The mixture A₃B₃C in a three-dimensional trap, with Coulomb forces

Three bosons A of mass 4, three bosons B of mass 3 and one particle C of mass 4 move in ℝ³, each with p²/2m + ½mx² (ħ = ω = 1). A pair at distance r has V = 0.25/r for AA, V = 0.25/r for AB, V = 0.75/r for AC, V = 0.25/r for BB and V = 0.75/r for BC. E is the ground-state energy.

Bounds, including those on the pairs' levels, are rounded outwards (lower ones down, upper ones up). The gap and its percentage come from the printed numbers.

The total mass is 12 + 9 + 4 = 25. Post's identity makes H − 3/2 a sum of pair terms ½wp² + ½kr² + V, with k = mm′/25 and w = (m + m′)²/(25mm′). Bazley's projection certifies their levels.
pair | number | k | w | √(wk) | first order | level ≥
AA | 3 | 16/25 | 4/25 | 0.3200 | 0.4800 + 0.3989 | 0.8297
AB | 9 | 12/25 | 49/300 | 0.2800 | 0.4200 + 0.3693 | 0.7416
AC | 3 | 16/25 | 4/25 | 0.3200 | 0.4800 + 1.1968 | 1.3602
BB | 3 | 9/25 | 4/25 | 0.2400 | 0.3600 + 0.3455 | 0.6577
BC | 3 | 12/25 | 49/300 | 0.2800 | 0.4200 + 1.1080 | 1.2254
So E ≥ 1.5 + 3 × 0.8297 + 9 × 0.7416 + 3 × 1.3602 + 3 × 0.6577 + 3 × 1.2254 = 20.3934.

The internal kinetic energy of A₃ and B₃ can be reshared, since any normalized mix of pᵢ − P/N, pⱼ − P′/N′ and two species' relative momentum is conjugate to r, with P and P′ their total momenta. A share s from N bosons of total mass M gives like pairs w = 4s/M, and n unlike pairs √w = Σ√(s(N − 1)²/Mn) + √((M + M′)²/25MM′n). A gives 0.51 (was 12/25) to AA, 0.37 (was 9/25) to AB and 0.12 (was 4/25) to AC; B gives 0.51 (was 12/25) to AB, 0.37 (was 9/25) to BB and 0.12 (was 4/25) to BC (0.70 s to optimize).
pair | w, rounded down | √(wk) | first order | level ≥
AA | 0.51 × 1/3 ≥ 0.17000 | 0.32985 | 0.4948 + 0.3929 | 0.8409
AB | [√(0.37 × 1/27) + √(0.51 × 4/81) + √(49/2700)]² ≥ 0.16849 | 0.2844 | 0.4266 + 0.3665 | 0.7466
AC | [√(0.12 × 1/9) + √(16/225)]² ≥ 0.14602 | 0.3057 | 0.4586 + 1.2245 | 1.3463
BB | 0.37 × 4/9 ≥ 0.16444 | 0.2433 | 0.3650 + 0.3431 | 0.6614
BC | [√(0.12 × 4/27) + √(169/2700)]² ≥ 0.14708 | 0.2657 | 0.3986 + 1.1375 | 1.2116
Now E ≥ 1.5 + 3 × 0.8409 + 9 × 0.7466 + 3 × 1.3463 + 3 × 0.6614 + 3 × 1.2116 = 20.4000.

From above take exp(−½Σar²), with a = 0.47 for AA, 0.35 for AB, 0.27 for AC, 0.26 for BB and 0.17 for BC. A pair has ⟨r²⟩ = (3/2)R and ⟨1/r⟩ = 2/√(πR), where R is its resistance in a network of conductances a. Modes within A have stiffness 3 × 0.47 + 3 × 0.35 + 1 × 0.27 = 2.73 and within B have stiffness 3 × 0.35 + 3 × 0.26 + 1 × 0.17 = 2. Energies are rounded up.
pair | R | (3/4)a(1/m + 1/m′) | (3/4)kR | ⟨V⟩ | all such pairs
AA | 2/2.73 ≈ 0.7326 | 0.1763 | 0.3517 | 0.3296 | 2.5728
AB | (2/3)/2.73 + (2/3)/2 + 1/3.463 ≈ 0.8663 | 0.1532 | 0.3119 | 0.3031 | 6.9138
AC | (2/3)/2.73 + 1/1.2489 ≈ 1.0449 | 0.1013 | 0.5016 | 0.8280 | 4.2927
BB | 2/2 ≈ 1.000 | 0.1300 | 0.2700 | 0.2821 | 2.0463
BC | (2/3)/2 + 1/1.15432 ≈ 1.1996 | 0.0744 | 0.4319 | 0.7727 | 3.8370
With the centre of mass, E ≤ 21.1626.

So 20.4000 ≤ E ≤ 21.1626. The gap 0.7626 is 8.1% of the trial state's Σ|⟨V⟩| = 9.37, and resharing gained little. Gaussians of the unrounded widths overshoot the reshared levels by totals of 0.0433 for AA, 0.1284 for AB, 0.2643 for AC, 0.0421 for BB and 0.2549 for BC, leaving 0.0296 for the trial state's extra kinetic energy and rounding.

Scaling every V gives:
V for AB | A's share to AB | Post | reshared | upper
0.05/r | 0.37 | 12.844 | 12.849 | 12.903
1/r | 0.36 | 39.933 | 39.934 | 44.139